Three-index conditions on a few orbitals: triplet NaAs at 4 Å, (4e, 7o)

The bond is stretched from 2.75 to 4 Å. H is the Coulomb Hamiltonian of 4 electrons in the 7 natural orbitals of a ³A₂ CASSCF/cc-pVDZ solution, with 20 inner orbitals (11 a₁, 1 a₂, 4 b₁, 4 b₂) kept full. This finite model is defined by its integrals in double precision, and its lower bounds say nothing about the continuum.

Orbitals (C2v labels; main atomic weights; outer means beyond the valence shells):
1 (a₁): σ on As; As 4p 50%, As 4s 37%
2 (b₁), 3 (b₂): As 4pπ
4 (a₁): partly outer σ
5 (b₁), 6 (b₂): outer As dπ
7 (a₁): outer As dδ

The determinant Φ with occupations |2110000⟩ and unpaired spins up lies at −2395.9828 hartree. E is H's lowest triplet eigenvalue, in millihartree (mEh) from there, and −E will be called the correlation energy. On which orbitals must T1 and T2′ be imposed to mend the DQG lower bound?

Energy bounds are rounded outwards (lower ones down, upper ones up). The gaps and percentages that follow come from the printed numbers.

⟨H⟩ is linear in the one- and two-electron density matrices (the moments), so its minimum under conditions that every state obeys is a lower bound, here certified in interval arithmetic. The minimizing moments are called the optimum. With annihilators a, occupations n = a†a and their total N, ⟨B†B⟩ ≥ 0 for any linear combination B of monomials aa (D), a†a† (Q) or a†a (G). For aaa (T1) or a†aa (T2), the three-electron terms cancel in ⟨B†B + BB†⟩ ≥ 0. T2′ is ⟨B†B + CC†⟩ ≥ 0, where C is of type a†aa and B adds single annihilators to it. With S_z = S = 1, the sum rules are ⟨X(N↑ − 3)⟩ = ⟨X(N↓ − 1)⟩ = ⟨XS₊⟩ = 0 for X = 1 or a†a.

Full CI (56 ³A₂ functions) gives a state Ψ with the leading weights |2110000⟩ 0.972, |0112000⟩ 0.0097, |1110001⟩ 0.0039, |1011100⟩ 0.0032, |1101010⟩ 0.0032, |0210100⟩ 0.0018 and occupations 1.956, 0.997, 0.997, 0.026, 0.009, 0.009, 0.006. Ψ proves E ≤ −31.4152 and is numerically exact, so a lower bound's gap to that is its own slack. DQG gives E ≥ −32.327 in 0.4 s, a gap of 0.9118 mEh, or 2.9% of the correlation energy.

Restricted to k orbitals, T1 and T2′ are matrices with one row for each operator, or C(2k,3) + 2k C(2k,2) + 2k rows. The DQG optimum, with (uncertified) occupations 1.955, 0.996, 0.996, 0.029, 0.009, 0.009, 0.006, violates them by over 10⁻⁵ on 0 of the 21 pairs, 10 of the 35 triples and 29 of the 35 quadruples of orbitals. An eigenvalue is the least value of a condition's mean square over B with coefficients of norm 1. Each line below adds the conditions on one of the most violated sets to DQG, or on all sets of a size at once, as separate matrices.
orbitals | rows | lowest eigenvalue | E ≥ | DQG gap closed
{2,3,7} | 116 | −0.0015 | −32.255 | 7.9%
{1,2,5} | 116 | −0.0014 | −32.274 | 5.8%
{1,3,6} | 116 | −0.0014 | −32.274 | 5.8%
{2,3,5,6} | 288 | −0.0020 | −32.135 | 21%
{1,2,4,5} | 288 | −0.0017 | −32.156 | 19%
{1,3,4,6} | 288 | −0.0017 | −32.156 | 19%
{1,2,5,7} | 288 | −0.0016 | −32.174 | 17%
all pairs | 672 | – | −32.327 | 0%
all triples | 4060 | – | −32.086 | 26%

Now grow the best of those quadruples, 2, 3 [As 4pπ] and 5, 6 [outer As dπ], by adding each time the orbital that exposes the lowest eigenvalue. The DQG optimum violates T1 on the set. Take B₁ = a₆↑a₃↓a₂↑, B₂ = a₅↑a₂↓a₂↑ and B₃ = a₆↑a₃↑a₂↓ (braces are anticommutators).
rounded mean of | Ψ | DQG
{B₁†, B₁} = n₂↑n₃↓n₆↑ + (1−n₂↑)(1−n₃↓)(1−n₆↑) = 1 − n₂↑ − n₃↓ − n₆↑ + n₂↑n₃↓ + n₂↑n₆↑ + n₃↓n₆↑ | 0.00788 | 0.00729
{B₂†, B₂} = n₂↑n₂↓n₅↑ + (1−n₂↑)(1−n₂↓)(1−n₅↑) | 0.00242 | 0.00204
{B₃†, B₃} = n₂↓n₃↑n₆↑ + (1−n₂↓)(1−n₃↑)(1−n₆↑) | 0.00265 | 0.00183
{B₁†, B₂} = [n₂↑ + (1−n₂↑)]a†₃↓a†₆↑a₅↑a₂↓ = a†₃↓a†₆↑a₅↑a₂↓ | 0.00176 | 0.00173
{B₁†, B₃} = [n₆↑ + (1−n₆↑)]a†₂↑a†₃↓a₃↑a₂↓ = a†₂↑a†₃↓a₃↑a₂↓ | −0.00192 | −0.00202
{B₂†, B₃} = −[n₂↓ + (1−n₂↓)]a†₂↑a†₅↑a₆↑a₃↑ = −a†₂↑a†₅↑a₆↑a₃↑ | 0.00000 | 0.00111
For B = B₁ − 2B₂ + 2B₃, the last column gives ⟨B†B + BB†⟩ = 0.00729 + 4×0.00204 + 4×0.00183 − 4×0.00173 − 4×0.00202 − 8×0.00111 = −0.00111, against 0.01344 in Ψ.
The DQG optimum violates T2′ on the set. Take B₁ = a†₃↓a₅↑a₃↑, B₂ = a†₅↓a₆↑a₃↑ and B₃ = a†₅↓a₅↑a₂↑.
rounded mean of | Ψ | DQG
{B₁†, B₁} = n₃↑(1−n₃↓)n₅↑ + (1−n₃↑)n₃↓(1−n₅↑) = n₃↓ − n₃↑n₃↓ + n₃↑n₅↑ − n₃↓n₅↑ | 0.00831 | 0.00742
{B₂†, B₂} = n₃↑(1−n₅↓)n₆↑ + (1−n₃↑)n₅↓(1−n₆↑) | 0.00285 | 0.00165
{B₃†, B₃} = n₂↑n₅↑(1−n₅↓) + (1−n₂↑)(1−n₅↑)n₅↓ | 0.00242 | 0.00097
{B₁†, B₂} = [n₃↑ + (1−n₃↑)]a†₅↑a†₅↓a₆↑a₃↓ = a†₅↑a†₅↓a₆↑a₃↓ | 0.00138 | 0.00135
{B₁†, B₃} = −[n₅↑ + (1−n₅↑)]a†₃↑a†₅↓a₃↓a₂↑ = −a†₃↑a†₅↓a₃↓a₂↑ | 0.00113 | 0.00113
{B₂†, B₃} = [(1−n₅↓) + n₅↓]a†₃↑a†₆↑a₅↑a₂↑ = a†₃↑a†₆↑a₅↑a₂↑ | 0.00000 | −0.00111
For B = B₁ − 2B₂ − 3B₃, the last column gives ⟨B†B + BB†⟩ = 0.00742 + 4×0.00165 + 9×0.00097 − 4×0.00135 − 6×0.00113 − 12×0.00111 = −0.00275, against 0.02919 in Ψ. With 288 rows on {2,3,5,6} (0.5 s), E ≥ −32.135: 21% of the DQG gap is closed.

Adding orbital 1, 4 or 7 would expose an eigenvalue of −0.00099, −0.00049 or −0.0022, so 7 [outer As dδ] is next. The previous optimum violates T1 on the enlarged set. For B = a₇↑a₃↑a₂↑, {B†, B} = n₂↑n₃↑n₇↑ + (1−n₂↑)(1−n₃↑)(1−n₇↑) = 1 − n₂↑ − n₃↑ − n₇↑ + n₂↑n₃↑ + n₂↑n₇↑ + n₃↑n₇↑ has the mean 0.0008 in Ψ, but −0.0012 in that optimum.
The previous optimum violates T2′ on the enlarged set. Take B₁ = a†₂↓a₇↑a₂↑ and B₂ = a†₃↓a₇↑a₃↑.
rounded mean of | Ψ | optimum
{B₁†, B₁} = n₂↑(1−n₂↓)n₇↑ + (1−n₂↑)n₂↓(1−n₇↑) = n₂↓ − n₂↑n₂↓ + n₂↑n₇↑ − n₂↓n₇↑ | 0.0030 | 0.0012
{B₂†, B₂} = n₃↑(1−n₃↓)n₇↑ + (1−n₃↑)n₃↓(1−n₇↑) | 0.0030 | 0.0012
{B₁†, B₂} = [n₇↑ + (1−n₇↑)]a†₂↑a†₃↓a₃↑a₂↓ = a†₂↑a†₃↓a₃↑a₂↓ | −0.0019 | −0.0019
In the last column the cross term's size exceeds the Cauchy–Schwarz limit √(0.0012×0.0012) = 0.0012. For B = B₁ + B₂, ⟨B†B + BB†⟩ = 0.0012 + 0.0012 − 2×0.0019 = −0.0014, against 0.0022 in Ψ. With 580 rows on {2,3,5,6,7} (0.6 s), E ≥ −31.961: 40% of the DQG gap is closed.

Adding orbital 1 or 4 would expose an eigenvalue of −0.00060 or −0.00053, so 1 [σ on As] is next. The previous optimum violates T1 on the enlarged set. Take B₁ = a₅↑a₃↑a₁↑, B₂ = a₆↑a₂↑a₁↑ and B₃ = a₇↑a₃↑a₂↑.
rounded mean of | Ψ | optimum
{B₁†, B₁} = n₁↑n₃↑n₅↑ + (1−n₁↑)(1−n₃↑)(1−n₅↑) = 1 − n₁↑ − n₃↑ − n₅↑ + n₁↑n₃↑ + n₁↑n₅↑ + n₃↑n₅↑ | 0.00349 | 0.00338
{B₂†, B₂} = n₁↑n₂↑n₆↑ + (1−n₁↑)(1−n₂↑)(1−n₆↑) | 0.00349 | 0.00338
{B₃†, B₃} = n₂↑n₃↑n₇↑ + (1−n₂↑)(1−n₃↑)(1−n₇↑) | 0.00077 | 0.00102
{B₁†, B₂} = [n₁↑ + (1−n₁↑)]a†₃↑a†₅↑a₆↑a₂↑ = a†₃↑a†₅↑a₆↑a₂↑ | −0.00285 | −0.00259
{B₁†, B₃} = [n₃↑ + (1−n₃↑)]a†₁↑a†₅↑a₇↑a₂↑ = a†₁↑a†₅↑a₇↑a₂↑ | −0.00047 | −0.00077
{B₂†, B₃} = −[n₂↑ + (1−n₂↑)]a†₁↑a†₆↑a₇↑a₃↑ = −a†₁↑a†₆↑a₇↑a₃↑ | −0.00047 | −0.00077
For B = B₁ + B₂ + B₃, the last column gives ⟨B†B + BB†⟩ = 0.00338 + 0.00338 + 0.00102 − 2×0.00259 − 2×0.00077 − 2×0.00077 = −0.00048, against 0.00017 in Ψ.
The previous optimum violates T2′ on the enlarged set. Take B₁ = a†₅↓a₂↑a₁↑, B₂ = a†₂↓a₂↑a₁↑ and B₃ = a†₁↓a₅↑a₂↑.
rounded mean of | Ψ | optimum
{B₁†, B₁} = n₁↑n₂↑(1−n₅↓) + (1−n₁↑)(1−n₂↑)n₅↓ = n₅↓ + n₁↑n₂↑ − n₁↑n₅↓ − n₂↑n₅↓ | 0.97606 | 0.97621
{B₂†, B₂} = n₁↑n₂↑(1−n₂↓) + (1−n₁↑)(1−n₂↑)n₂↓ | 0.97606 | 0.97606
{B₃†, B₃} = (1−n₁↓)n₂↑n₅↑ + n₁↓(1−n₂↑)(1−n₅↑) | 0.00285 | 0.00252
{B₁†, B₂} = −[n₁↑n₂↑ − (1−n₁↑)(1−n₂↑)]a†₂↓a₅↓ = (1 − n₁↑ − n₂↑)a†₂↓a₅↓ | 0.00000 | −0.00002
{B₁†, B₃} = [n₂↑ + (1−n₂↑)]a†₁↑a†₁↓a₅↓a₅↑ = a†₁↑a†₁↓a₅↓a₅↑ | −0.03258 | −0.03239
{B₂†, B₃} = −[n₂↑ + (1−n₂↑)]a†₁↑a†₁↓a₅↑a₂↓ = −a†₁↑a†₁↓a₅↑a₂↓ | 0.04130 | 0.04097
For B = B₁ − B₂ + 23B₃, the last column gives ⟨B†B + BB†⟩ = 0.97621 + 0.97606 + 529×0.00252 + 2×0.00002 − 46×0.03239 − 46×0.04097 = −0.08917, against 0.06129 in Ψ. With 1,024 rows on {1,2,3,5,6,7} (1.2 s), E ≥ −31.692: 70% of the DQG gap is closed.

Orbital 4 [partly outer σ] comes last. With 1,652 rows on {1,2,3,4,5,6,7} (3.8 s), E ≥ −31.4160: 99.9% of the DQG gap is closed, and 0.0008 mEh (0.0025% of the correlation energy) is left.

Leaving one orbital out loses part of the full gain, from DQG to T1 and T2′ on all orbitals:
orbital | occupation in Ψ | E ≥ | share of the full gain lost
1 [σ on As] | 1.956 | −31.839 | 46%
2 [As 4pπ] | 0.997 | −31.783 | 40%
3 [As 4pπ] | 0.997 | −31.783 | 40%
4 [partly outer σ] | 0.026 | −31.692 | 30%
5 [outer As dπ] | 0.009 | −31.728 | 34%
6 [outer As dπ] | 0.009 | −31.728 | 34%
7 [outer As dδ] | 0.006 | −31.639 | 24%

So 6 of the 7 orbitals, with 62% of the rows, bring 70% of what all 7 gain.